Classical Heisenberg spins on the bcc lattice, with J₁, J₄ and J₅

The infinite bcc lattice consists of the integer points (x, y, z) with all three coordinates even or all odd, with metric R² = x² + y² + z². Each site has a classical unit vector S in three dimensions, and H = Σ J Sᵢ·Sⱼ, counting each pair once, with couplings labelled by symmetry class.

class | R² | example | pairs per site
1 | 3 | (0,0,0) to (1,1,1) | 4
4 | 11 | (0,0,0) to (3,1,1) | 12
5 | 12 | (0,0,0) to (2,2,2) | 4

Bound the ground-state energy per site, E₀, for (J₁, J₄, J₅) = (6, −1, 2), (5, −2, 5), (−12, −3, 2) and (8, 1, 1).

Decimal bounds are rounded outwards (lower ones down, upper ones up). The field that saturates the spins is rounded up, and gaps come from the printed bounds.

The Luttinger–Tisza method relaxes |S| = 1 on every site to ⟨|S|²⟩ = 1 on average. The energy is then a quadratic form in Fourier modes, so E₀ ≥ min λ(k), where λ is Λ = ½ Σ J e^(ik·r), summed over the separations r. Here k·r = ux + vy + wz.
Λ = 4J₁ cos u cos v cos w + 4J₄(cos 3u cos v cos w + cos u cos 3v cos w + cos u cos v cos 3w) + 4J₅ cos 2u cos 2v cos 2w

Symmetric points of the zone give:
k₁ = (0°, 0°, 0°): 4J₁ + 12J₄ + 4J₅
k₂ = (180°, 0°, 0°): 4J₅ − 4J₁ − 12J₄
k₃ = (90°, 90°, 0°): 4J₅
k₄ = (90°, 90°, 90°): −4J₅

For (6, −1, 2), in terms of each class's mean C = ⟨Sᵢ·Sⱼ⟩, the energy per site is E = 24C₁ − 12C₄ + 8C₅ ≥ −44. A squared sum of the spins a, b, c, … of a cluster is never negative, and averaging it over the cluster's symmetry images constrains these means. Brackets give the classes of its pairs. Elaborate squares can do better than simple ones, but are listed only where they match the best bound from λ.
On the tetrahedron a (0,0,0), b (0,2,0), c (1,1,1), d (3,1,1) [ac, bc in class 1; ab, cd in a further class 2, with R² = 4; ad, bd in 4], ⟨|a + b + c − d|²⟩ = 4 + 4C₁ − 4C₄, so L₁ = 1 + C₁ − C₄ ≥ 0.
On the triangle a (1,3,−1), b (0,0,0), c (3,1,1) [ab, bc in 4; ac in 5], L₂ = ⟨|a − b + c|²⟩ = 3 − 4C₄ + 2C₅ ≥ 0.
On (0,0,0), (1,1,1), (2,2,2) [ab, bc in 1; ac in 5], L₃ = ⟨|a + b + c|²⟩ = 3 + 4C₁ + 2C₅ ≥ 0. So E + 22 = 10L₁ + (1/2)L₂ + (7/2)L₃ ≥ 0.
In floating point, λ = 20, −4, 8, −8 at the symmetric points. A numerical search suggests the line k = (q, 0, 0). Along it, with t = cos q, λ = −16t³ + 16t² + 28t − 8, which is least at t = −1/2. The least found is −16, at k = (120°, 0°, 0°). A grid of N steps along each reciprocal period misses at most B(2π/N)²/8, where B sums bounds on Λ's second derivatives in those phases. With B = 150, the grids N = 8, 64, 8192 (refined only where needed, in interval arithmetic) have the least λ = −14.8995, −15.9789, −16.0000, and so prove E₀ ≥ −26.5, −16.16, −16.0001, in 0.4 s.
Coplanar spins at azimuth k·r on the site at r, with k = (120°, 0°, 0°), all at polar angle 90° (as whenever none is given), have C = (−1/2, 0, −1/2) and E = −16. So −16.0001 ≤ E₀ ≤ −16. Relative to the size of the upper bound, the gaps were 175% (bonds), 38% (squares) and 0.00063% (Luttinger–Tisza, all from the grid and rounding). The lower bound used only ⟨|S|²⟩ = 1, so it holds for every mode. The uniform mode has eigenvalue 20, so at magnetization M, E ≥ −16.0001 + 36.0001M², and a field h ≥ 72.01, which adds −hM, saturates the spins.

For (5, −2, 5), E = 20C₁ − 24C₄ + 20C₅ ≥ −64. Better, E + 32 = 2L₁ + (11/2)L₂ + (9/2)L₃ ≥ 0.
Here λ = 16, 24, 20, −20 at the symmetric points. A numerical search suggests the line k = (q, 0, 0). Along it, with t = cos q, λ = −32t³ + 40t² + 28t − 20, which is least at t = −0.2654. The least found is −24.0155, at k = (105.4°, 0°, 0°). With B = 282, the grids N = 8, 64, 8192 have the least λ = −20, −23.9746, −24.0155, and so prove E₀ ≥ −41.8, −24.32, −24.0156, in 0.2 s.
Coplanar spins with k = (105.4°, 0°, 0°) have C = (−0.2655561, 0.0635493, −0.8589599) and E ≤ −24.0155. So −24.0156 ≤ E₀ ≤ −24.0155. The gaps were 166% (bonds), 33% (squares) and 0.00042% (Luttinger–Tisza, all from the grid and rounding).

For (−12, −3, 2), E = −48C₁ − 36C₄ + 8C₅ ≥ −92.
On the sites of L₂, ⟨|a − 2b + c|²⟩ = 6 − 8C₄ + 2C₅, so L₄ = 3 − 4C₄ + C₅ ≥ 0. So E + 76 = 8L₄ + 48(1 − C₁) + 4(1 − C₄) ≥ 0.
Here λ = −76, 92, 8, −8 at the symmetric points. The least found is −76, at k₁.
Collinear spins with k = (0°, 0°, 0°) have C = (1, 1, 1) and E = −76. So E₀ = −76. The gaps were 21% (bonds) and 0 (squares).

For (8, 1, 1), E = 32C₁ + 12C₄ + 4C₅ ≥ −48.
On (−2,0,0), (1,1,1), (0,2,2) [bc in 1; ab in 4; ac in 5], ⟨|a + 2b + c|²⟩ = 6 + 4C₁ + 4C₄ + 2C₅, so L₅ = 3 + 2C₁ + 2C₄ + C₅ ≥ 0. So E + 40 = 4L₅ + 24(1 + C₁) + 4(1 + C₄) ≥ 0.
Here λ = 48, −40, 4, −4 at the symmetric points. The least found is −40, at k₂.
Collinear spins with k = (180°, 0°, 0°) have C = (−1, −1, 1) and E = −40. So E₀ = −40. The gaps were 20% (bonds) and 0 (squares).